How many s and p electrons does Ti¹⁸⁺ have?

Ti¹⁸⁺ (beryllium-like titanium) has 4 electrons and a fixed nucleus, with H = Σᵢ(−½∇ᵢ² − 22/rᵢ) + W (continuum, nonrelativistic, atomic units), where W sums 1/rᵢⱼ over 6 pairs. Let n count the electrons with orbital angular momentum l. Bound ⟨n⟩ in an exact ground state, of energy E.

Bounds are rounded outwards (lower ones down, upper ones up). The gap and percentages come from the printed numbers.

The Hartree–Fock determinant 1s² 2s² ¹S gives E ≤ −571.2. So for any number t, a lower bound L on H + tn gives, in the ground state, t⟨n⟩ ≥ L − E ≥ L + 571.2. Smearing the 4 electrons to Gaussians of width s lowers their repulsion, and their difference from a screening charge (charges q shaped like exp(−r²/a²)) has a positive Coulomb energy. Dropping that square gives Onsager's inequality W ≥ Σᵢu(rᵢ) − D, with u(r) = maxₛ[Σq erf(r/√(a² + s²))/r − 1/(√(2π)s)] and D = ΣΣqq′/√(π(a² + a′²)). That leaves independent electrons, whose lowest levels we add up. At t = 0, (q, a) = (1.82, 0.079), (2.12, 0.28) gives D ≤ 38.10 (the unrounded sum of self-energies near 16.7, 6.40 and a cross term near 15.0). At a few radii, with one term for each Gaussian and the smeared electron's self-energy last, adding the terms as rounded:

r | best s | u(r) | screened charge 22 − ru
0.05 | 0.062 | 18.9 + 8.3 − 6.4 = 20.8 | 21.0
0.1 | 0.082 | 14.3 + 7.9 − 4.9 = 17.3 | 20.3
0.2 | 0.14 | 8.4 + 6.7 − 2.8 = 12.3 | 19.5
0.5 | 0.31 | 3.54 + 3.86 − 1.29 = 6.11 | 18.9

Lower bounds on the filled levels of −½∇² − 22/r + u are 1s² −222.59, 2s² −49.94, so E ≥ −545.06 − 38.10 ≥ −583.2. That gap, 12.0 or 2.1% of the upper bound's size, gets divided by t, so t can't be small, while a large t distorts the atom.

The term tn shifts every level of one l by t, so t > 0 bounds the count from below and t < 0 from above. Each time the screening is refitted and the levels are refilled. An l that the determinant leaves empty is only lowered. The table has the best t tried from a round series, and, if that gives information, a smaller and a larger one.

l | t | L | count
s | 70 | −440.5 | ≥ 1.86
s | 150 | −280.5 | ≥ 1.93
s | 300 | −227.0 | ≥ 1.14
s | −500 | −2583.2 | ≤ 4.03 (no information)
p | −70 | −720.4 | ≤ 2.14
p | −150 | −880.5 | ≤ 2.07
p | −300 | −1427.0 | ≤ 2.86

With the s levels raised by 150, (q, a) = (1.89, 0.081), (2.04, 0.24) gives D ≤ 41.69 and, per electron, the lower bounds 1s² −71.31, 2p² −48.05, so H + tn ≥ −238.72 − 41.69 ≥ −280.5. Compared with t = 0, the filling has 2 more in 2p, with 2 fewer in 2s. Hence the s count is ≥ (−280.5 + 571.2)/150 ≥ 1.93.

With the p levels lowered by 150, (q, a) = (1.89, 0.081), (2.04, 0.24) gives D ≤ 41.69 and, per electron, the lower bounds 1s² −221.31, 2p² −198.05, so H + tn ≥ −838.72 − 41.69 ≥ −880.5. Compared with t = 0, the filling has 2 more in 2p, with 2 fewer in 2s. Hence the p count is ≤ (−880.5 + 571.2)/(−150) ≤ 2.07.

Taking the best rows, and that each count lies between 0 and 4:

l | determinant | certified
s | 2 + 2 | 1.93 to 4.00
p | 0 | 0.00 to 2.07

The lower bounds account for 1.93 of the 4 electrons, or 48%. The table shows a positive mean count for s, and leaves that open for p.